Two-mode Dicke model of 4 + 5 qubits with a diamagnetic term

Qubits with Pauli matrices X, Y, Z form groups of N = 4 and 5, and Σₛ sums over group s. They couple to two untruncated modes through q = a + a†, q′ = b + b† and yₛ = ΣₛXᵢ/√Nₛ. In units of a's quantum,
H = a†a + b†b + 0.125Σ₁Zᵢ + 0.75Σ₂Zᵢ + 0.1q² + 0.4qy₁ + 0.4qy₂ − 0.25q′y₁ + 0.25q′y₂.
Enclose the ground energy E over all spin sectors, and ⟨q²⟩.

Bounds are rounded outwards (lower ones down, upper ones up), and product states' energies are rounded up. Gaps come from the printed numbers.

With |A|² = A†A, a†a = |a − a†|²/4 + q²/4 − 1/2, so the commuting coordinates x = (q, q′, y₁, y₂) have the potential xᵀKx/4, with K = [1.4, 0, 0.8, 0.8; 0, 1, −0.5, 0.5; 0.8, −0.5, 0, 0; 0.8, 0.5, 0, 0]. The qubits' splittings are Δ = 0.25, 1.5. If each group were an oscillator (Holstein–Primakoff), the squared frequencies would be the eigenvalues of diag(1, 1, 0.25, 1.5)(K + diag(0, 0, 0.25, 1.5)), so z⁴ − 4.7125z³ + 5.533125z² − 1.2584375z − 0.2128125 = 0 and z ≈ −0.110, 0.488, 1.30, 3.03. A negative root means that ⟨X⟩ = 0 is unstable at large N, so there is no estimate. A product state with ⟨X⟩ = 0.944, 0.211, and each mode in its best Gaussian state, gives E ≤ −4.500. Ritz's method on 14880 permutation-symmetric states about ⟨X⟩ = 0 gives E ≤ −4.609, a gain of C ≈ 0.109.

From below, subtract |A|²/4 for one operator A on each mode and each qubit, as if the ground state were a Gaussian in x.
For a: A = (a − a†) + 1.112q − 0.04q′ + 0.718y₁ + 0.324y₂. Its commutator leaves (1.112 − 1)/2 = 0.056.
For b: A = (b − b†) − 0.04q + 0.962q′ − 0.444y₁ + 0.217y₂. Its commutator leaves (0.962 − 1)/2 = −0.019.
For a qubit of group 1: A = −icY + 0.873(X − y₁/√4) + (0.131q − 0.081q′ + 0.181y₁ − 0.017y₂)/√4. Its own X has the weight 0.873 + (0.181 − 0.873)/4 = 0.7, so c = 0.25/0.7 ≈ 0.35714 makes the commutator supply 0.125Z. In the sum over the group, Σ(X − y/√N)² = N − y² and its cross terms cancel, so the group costs 4(c² + 0.873²)/4 ≤ 0.89.
For a qubit of group 2: A = −icY + 1.26(X − y₂/√5) + (0.376q + 0.252q′ − 0.111y₁ + 1.196y₂)/√5. Its own X has the weight 1.26 + (1.196 − 1.26)/5 = 1.2472, so c = 1.5/1.2472 ≈ 1.2027, and the cost is 5(c² + 1.26²)/4 ≤ 3.793.
Let W's rows be the linear forms in x that end each A. What is left of K is
K + diag(0, 0, 0.873², 1.26²) − WᵀW = [0.003319, −0.001181, 0.001849, 0.000923; −0.001181, 0.002891, −0.001519, 0.001437; 0.001849, −0.001519, 0.004387, −0.000451; 0.000923, 0.001437, −0.000451, 0.00483].
That is positive semidefinite, with the nonzero pivots 0.0033, 0.0025, 0.0031, 0.0033, so E ≥ 0.056 − 0.019 − 0.89 − 3.793 = −4.646.

With more digits, and with parts of W left out:
restriction | lower bound | gap/C | time
no x in the modes' A (adiabatic) | −5.593 | 9.0 | 20 ms
W diagonal | −5.624 | 9.3 | 10 ms
no q or q′ in the qubits' A | −4.750 | 1.3 | 20 ms
no y in the modes' A | −5.093 | 4.4 | 20 ms
no restriction | −4.640 | 0.28 | 20 ms

Re-optimized squares give H + 0.05q² ≥ −4.526 and H − 0.05q² ≥ −4.8. Subtracting E ≤ −4.609 and dividing shows 1.66 ≤ ⟨q²⟩ ≤ 3.82 in the ground state, where a's vacuum has 1.

With one thing changed, and C taken afresh in each row:
change | product state's ⟨X⟩ | its energy | oscillator estimate | E | gap/C
mode–qubit couplings × 0.25 | 0, 0 | −4.158392 | −4.172699 | [−4.172564, −4.172552] | 8.5e-4
× 0.5 | 0, 0 | −4.15839 | −4.22733 | [−4.22184, −4.22135] | 0.0078
× 0.75 | 0.793, 0.075 | −4.2208 | unstable | [−4.3457, −4.3366] | 0.079
× 1.5 | 0.992, 0.721 | −5.915 | unstable | [−6.078, −6.000] | 0.92
× 2 | 0.998, 0.911 | −8.922 | unstable | [−9.052, −8.955] | 2.9
each N × 4 | 0.944, 0.211 | −18.277 | unstable | [−18.408, −18.374] | 0.35
each N × 20 | 0.944, 0.211 | −91.754 | unstable | [−91.882, −91.851] | 0.32